Three-spin clusters in a Heisenberg magnet on the infinite kagome lattice

Site i has spin sᵢ and spin vector Sᵢ (ħ = 1), for which its name also stands. Letters name the sites of a cell, subscripts give the cell's coordinates, and H is the sum of h over all translations. Enclose the ground-state energy per cell, e₀, for
  (a) h = a₀₀·b₀₀ + a₀₀·c₀₀ + b₀₀·c₀₀ + 2a₁₀·b₀₀ + 2a₀₁·c₀₀ + 2b₀₁·c₁₀, with all spins 1/2
  (b) h = a₀₀·b₀₀ + a₀₀·c₀₀ + b₀₀·c₀₀ + 3a₁₀·b₀₀ + 3a₀₁·c₀₀ + 3b₀₁·c₁₀, with all spins 1/2
  (c) h = 3a₀₀·b₀₀ + 3a₀₀·c₀₀ + 3b₀₀·c₀₀ + 5a₁₀·b₀₀ + 5a₀₁·c₀₀ + 5b₀₁·c₁₀, with all spins 1/2
  (d) h = 2a₀₀·b₀₀ + 2a₀₀·c₀₀ + 2b₀₀·c₀₀ + 3a₁₀·b₀₀ + 3a₀₁·c₀₀ + 3b₀₁·c₁₀, with all spins 1/2

(a) Giving each term its own lowest eigenvalue, e₀ ≥ −27/4. On the doublets of three spins ½, the swaps 2Sᵢ·Sⱼ + ½ act as reflections in mirrors 60° apart. So a cluster with couplings u, v, w has the levels −(u + v + w)/4 ± R/2, with R² = u² + v² + w² − uv − uw − vw, and a quartet at (u + v + w)/4. Translates of a term count as the same term. Split h into these parts:
  a₀₀·b₀₀ + a₀₀·c₀₀ + b₀₀·c₀₀ has R² = 1 + 1 + 1 − 1 − 1 − 1 = 0, minimum −3/4
  2c₁₀·b₀₁ + 2c₁₀·a₁₁ + 2b₀₁·a₁₁ has R² = 4 + 4 + 4 − 4 − 4 − 4 = 0, minimum −3/2
So e₀ ≥ −9/4 = −2.25.

For an upper bound, take the state, repeated under the translations (x, y) with y even, with
  the singlets a₁₁·c₁₁ = b₀₀·a₁₀ = c₂₀·b₁₁ = −3/4
A bond between separate factors of the state gives ⟨Sᵢᶻ⟩⟨Sⱼᶻ⟩. Two cells give e₀ ≤ [2·(−3/4) + 2·(−3/4) − 3/4]/2 = −15/8 = −1.875.

Hence −2.25 ≤ e₀ ≤ −1.875, a gap of 20% of the trial energy's depth below the spectrum's mean (at 0).

(b) Term by term, e₀ ≥ −9. Split h into these parts:
  a₀₀·b₀₀ + a₀₀·c₀₀ + b₀₀·c₀₀ has R² = 0, minimum −3/4
  3c₁₀·b₀₁ + 3c₁₀·a₁₁ + 3b₀₁·a₁₁ has R² = 9 + 9 + 9 − 9 − 9 − 9 = 0, minimum −9/4
So e₀ ≥ −3.

For an upper bound, take the state, repeated under the translations (x, y) with y even, with
  the singlets a₀₀·c₀₀ = b₁₁·a₂₁ = c₂₁·b₁₂ = −3/4
Two cells give e₀ ≤ [−3/4 + 3·(−3/4) + 3·(−3/4)]/2 = −21/8 = −2.625.

Hence −3 ≤ e₀ ≤ −2.625, a gap of 14% of the trial energy's depth below the spectrum's mean (at 0).

(c) Term by term, e₀ ≥ −18. Split h into these parts:
  3a₀₀·b₀₀ + 3a₀₀·c₀₀ + 3b₀₀·c₀₀ has R² = 0, minimum −9/4
  5c₁₀·b₀₁ + 5c₁₀·a₁₁ + 5b₀₁·a₁₁ has R² = 25 + 25 + 25 − 25 − 25 − 25 = 0, minimum −15/4
So e₀ ≥ −6.

For an upper bound, take the state, repeated under the translations (x, y) with y even, with
  the singlets a₀₁·c₀₁ = b₁₀·a₂₀ = c₁₀·b₀₁ = −3/4
Two cells give e₀ ≤ [5·(−3/4) + 5·(−3/4) + 3·(−3/4)]/2 = −39/8 = −4.875.

Hence −6 ≤ e₀ ≤ −4.875, a gap of 23% of the trial energy's depth below the spectrum's mean (at 0).

(d) Term by term, e₀ ≥ −45/4. Split h into these parts:
  2a₀₀·b₀₀ + 2a₀₀·c₀₀ + 2b₀₀·c₀₀ has R² = 4 + 4 + 4 − 4 − 4 − 4 = 0, minimum −3/2
  3c₁₀·b₀₁ + 3c₁₀·a₁₁ + 3b₀₁·a₁₁ has R² = 0, minimum −9/4
So e₀ ≥ −15/4 = −3.75.

For an upper bound, take the state, repeated under the translations (x, y) with y even, with
  the singlets a₀₁·c₀₁ = b₀₀·a₁₀ = c₂₀·b₁₁ = −3/4
Two cells give e₀ ≤ [3·(−3/4) + 3·(−3/4) + 2·(−3/4)]/2 = −3.

Hence −3.75 ≤ e₀ ≤ −3, a gap of 25% of the trial energy's depth below the spectrum's mean (at 0).